C–H stretches of methylthiirane with 2 quanta

In methylthiirane (SMILES CC1CS1), take 3 C–H bonds that share their C atom, namely those of the CH₃ group, and no other motion. With Δrᵢ a bond's extension and Morse parameters a = (1.93, 1.93, 1.95) Å⁻¹, let xᵢ = aᵢΔrᵢ ∈ ℝ, pᵢ = −i∂/∂xᵢ and yᵢ = 1 − exp(−xᵢ). Masses, angles and B3LYP/def2-SVP force constants, rounded, give in cm⁻¹

H = 67.5(p₁² + p₂²) + 68.9p₃² − 3.24p₁p₂ − 3.37p₁p₃ − 3.22p₂p₃ + 36000y₁² + 35800y₂² + 34300y₃² + 280y₁y₂ + 260y₁y₃ + 400y₂y₃.

With eigenvalues E₀ ≤ E₁ ≤ … counted by multiplicity, enclose the cluster E₄ to E₉, in which the bonds share 2 quanta. All claims are about this model, not about experiment.

Bounds, including derived ones and the highest Ritz value, are rounded outwards (lower ones down, upper ones up), and the fraction paid for each cross term is rounded up (even if exact). Percentages come from the printed numbers.

Uncoupled, the Morse levels are 3117.691(v + ½) − 67.5(v + ½)² for bond 1, 3109.019(v + ½) − 67.5(v + ½)² for bond 2 and 3074.586(v + ½) − 68.9(v + ½)² for bond 3. In products of those states the cluster's diagonal energies are 10431.5 for |200⟩; 10558.5 for |110⟩; 10521.3 for |101⟩; 10414.5 for |020⟩; 10513.0 for |011⟩; 10337.2 for |002⟩. Moving one quantum gives elements such as ⟨200|H|110⟩ = −39.9, ⟨200|H|101⟩ = −41.5, ⟨110|H|101⟩ = −25.8, ⟨110|H|011⟩ = −30.4 and ⟨101|H|011⟩ = −29.3; for harmonic bonds 1 and 2 with a single quantum it would be −1.62·23.06 + 140/23.06 = −31.3, where 23.06 is the geometric mean of √(36000/67.5) and √(35800/67.5). The eigenvalues of this block are the usual local-mode estimate, and are not bounds.

To count levels, pay for each cross term out of its two squares (2|ab| ≤ a² + b²). That leaves (0.95, 0.951, 0.951) of the pᵢ² terms and (0.992, 0.99, 0.99) of the yᵢ² terms, so H is at least a sum of Morse oscillators with levels 3026.570(v + ½) − 64.125(v + ½)² for bond 1, 3016.694(v + ½) − 64.1925(v + ½)² for bond 2 and 2983.283(v + ½) − 65.5239(v + ½)² for bond 3. It gives E₄ ≥ 10038.2, which is 275 too low. But it has just 10 states with at most 2 quanta, and the lowest of the others, |003⟩, proves E₁₀ ≥ 12628.3.

That is 2041 above the highest Ritz value in those 10 products, 10587.22, so Temple's inequality, with that Ritz vector's variance, gives E₉ ≥ 10582.24. For the other levels it would divide by spacings inside the cluster. Lehmann's method needs only the outer gap: if (H − λ)(H − 12628.3) is negative on a j-dimensional space, then E_(10−j) > λ. The table gives the distance between Lehmann's and Ritz's bounds before rounding, for three levels and for the widest in the cluster, which is also given relative to the cluster's spread of 273.

quanta in the basis | functions | E₀ | E₄ | E₉ | widest | widest/spread | time
≤ 2 | 10 | 0.063 | 7.2 | 5.0 | 7.4 | 2.7% | 60 ms
≤ 4 | 35 | 0.00054 | 1.0 | 0.61 | 1.0 | 0.37% | 90 ms
≤ 6 | 84 | 9.7×10⁻⁶ | 0.014 | 0.010 | 0.014 | 0.0051% | 200 ms
≤ 8 | 165 | 5.3×10⁻⁷ | 0.00043 | 0.00027 | 0.00043 | 0.00016% | 400 ms

The best enclosures are 4599.19245 ≤ E₀ ≤ 4599.19246 and the following. The last column is the Ritz state's weight on products with all quanta in one bond, uncertified.

level | enclosure | block's eigenvalue | which is | weight
E₄ | [10312.9159, 10312.9164] | 10315.63 | too high | 0.86
E₅ | [10382.7423, 10382.7428] | 10385.44 | too high | 0.82
E₆ | [10412.1261, 10412.1266] | 10414.51 | too high | 0.91
E₇ | [10512.6178, 10512.6183] | 10514.46 | too high | 0.26
E₈ | [10557.1939, 10557.1943] | 10558.80 | too high | 0.09
E₉ | [10585.4692, 10585.4696] | 10587.14 | too high | 0.07

The same calculation encloses the lower clusters. The lowest 3 levels of a cluster span [106.93, 106.94] with 1 quantum and [99.209, 99.211] with 2. So for these C–H bonds the span provably shrinks from 1 to 2 quanta.

Gaps and ratios use the printed bounds unless stated. Intermediate decimals and uncertified values are each rounded from full precision.